A donor in a prolate valley

The masses along x, y and z are 1, 1 and 2. In effective atomic units H = ½p_x² + ½p_y² + 0.25p_z² − 1/r. Enclose E, the second level with L_z = m = 1 and odd parity under z → −z, in the 3D continuum.

Bounds are rounded outwards (lower ones down, upper ones up). Gaps and percentages come from the printed numbers.

Lowering every inverse mass to 0.5 leaves a Coulomb level with n = 4, so E ≥ −1/(2·0.5·4²) ≥ −0.06250.

To prove E ≥ ε, show that H − ε has at most one negative eigenvalue. For a share t of the kinetic energy, write H − ε = [t(p² + λ²)/2 − 1/r] + W. The bracket is diagonal in the Sturmians, which are Coulomb functions with the common exponent λ and ⟨1/r⟩ = 1. Its entries are tλn − 1, with n = radial nodes + ℓ + 1, so only the first few are negative. W is a sum of squares ‖Xψ‖². Projecting each Xψ on a few Sturmians can only lower it, and leaves a finite matrix (Bazley–Fox).

Take t = 0.5, λ = 0.42 and ε = −0.04411, so that W = 0.25(p_x² + p_y²) + 0.00001. Drop the last term, which is positive. Let c₁ to c₉ be ψ's coefficients on (nℓ) = 3d, 4d, 5d, 5g, 6d, 6g, 7d, 7g, 7i. The bracket is nonnegative on all others, and on these it gives
  −0.37c₁² − 0.16c₂² + 0.05c₃² + 0.05c₄² + 0.26c₅² + 0.26c₆² + 0.47c₇² + 0.47c₈² + 0.47c₉².
Projected on n ≤ 6, the term in p_x² + p_y² adds
  0.1790(c₁ + 0.3927c₂ − 0.04160c₃ + 0.5225c₄ − 0.08151c₅ + 0.1983c₆ − 0.04076c₇ + 0.07750c₈)²
  + 0.2020(c₂ + 0.4498c₃ − 0.03060c₄ − 0.2076c₅ + 0.5049c₆ − 0.1038c₇ + 0.1974c₈)²
  + 0.2020(c₃ − (√6/36)c₄ + (5√6/46)c₅ − (√15/138)c₆ − (13√6/138)c₇ + 0.4388c₈)²
  + 0.2090(c₄ + (6√10/215)c₆ − 0.09721c₈ + 0.6679c₉)²
  + 0.1174(c₅ − (√10/30)c₆ + (2/3)c₇ − (√55/30)c₈)²
  + 0.06837(c₆ + (√22/11)c₈ − (√770/154)c₉)²
  + 0.05250(c₇)²
  + 0.05250(c₈)²
  + 0.05250(c₉)².
The sum has the diagonal −0.191, 0.0696, 0.293, 0.309, 0.402, 0.390, 0.588, 0.592, 0.618. Eliminating c₉ down to c₁ gives the pivots 0.618, 0.591, 0.585, 0.385, 0.390, 0.274, 0.261, 0.0068, −0.636. With only one negative pivot, E ≥ −0.04411.

Now every square is projected on n ≤ N + 1 and ℓ ≤ max ℓ + 1. The upper bound is Rayleigh–Ritz's on n ≤ N, with its own λ, and both are checked in interval arithmetic.
N | max ℓ | functions | λ | t | lower | upper | gap/binding | seconds, given λ
4 | 3 | 2 | 0.4 | 0.5 | −0.0438 | −0.0395 | 0.10 | 0.09
5 | 4 | 4 | 0.4 | 0.49 | −0.0430 | −0.0402 | 0.067 | 0.08
7 | 6 | 9 | 0.4 | 0.49 | −0.04185 | −0.04159 | 0.0062 | 0.08
9 | 8 | 16 | 0.5 | 0.33 | −0.041728 | −0.041700 | 6.7e-4 | 0.09
12 | 11 | 30 | 0.6 | 0.23 | −0.04171345 | −0.04171270 | 1.8e-5 | 0.09
16 | 12 | 54 | 0.6 | 0.23 | −0.041712963 | −0.0417128863 | 1.8e-6 | 0.1
22 | 14 | 98 | 0.8 | 0.13 | −0.0417128937 | −0.0417128915 | 5.3e-8 | 0.1
The binding energy obeys 0.0417128915 ≤ −E ≤ 0.0417128937, and relative gaps use its lower end. The earlier lower bounds fall short of the best upper one by 50% (heaviest mass) and 5.7% (the worked projection).

At N = 12 and ε = −0.04171345, W = 0.385(p_x² + p_y²) + 0.135p_z² + 0.00031345. Without the term in p_x² + p_y², the bound is −0.097; without p_z², the bound is −0.057.

Keeping only the lowest angular momenta, at N = 12 and the same λ, with t searched afresh:
max ℓ | its weight in ψ at N = 22 (uncertified) | lower | upper
2 | 0.9563 | −0.0472 | −0.0397
4 | 0.0414 | −0.04196 | −0.04155
6 | 0.0022 | −0.0417211 | −0.0417040
8 | 8.8e-5 | −0.04171367 | −0.04171238

The best Ritz function's moments (uncertified) are ⟨1/r⟩ ≈ 0.0834, ⟨x² + y²⟩ ≈ 169, ⟨z²⟩ ≈ 109, ⟨p_x² + p_y²⟩ ≈ 0.0496 and ⟨p_z²⟩ ≈ 0.0676.

Other levels, bounded the same way:
sector | level | lower | upper | level − E ≥ | ≤
m = 0, even in z | 1 | −0.620761 | −0.620710 | −0.579049 | −0.578997
m = 0, odd in z | 1 | −0.185558 | −0.185557 | −0.143846 | −0.143844
m = 1, even in z | 1 | −0.141712 | −0.141700 | −0.100000 | −0.099987
m = 1, odd in z | 1 | −0.073083 | −0.073079 | −0.031371 | −0.031366

Varying the mass along z:
mass along z | binding at least | at most
0.6 | 0.024973 | 0.024974
1.4 | 0.036025 | 0.036026
2 | 0.041712 | 0.041713
2.8 | 0.047703 | 0.047705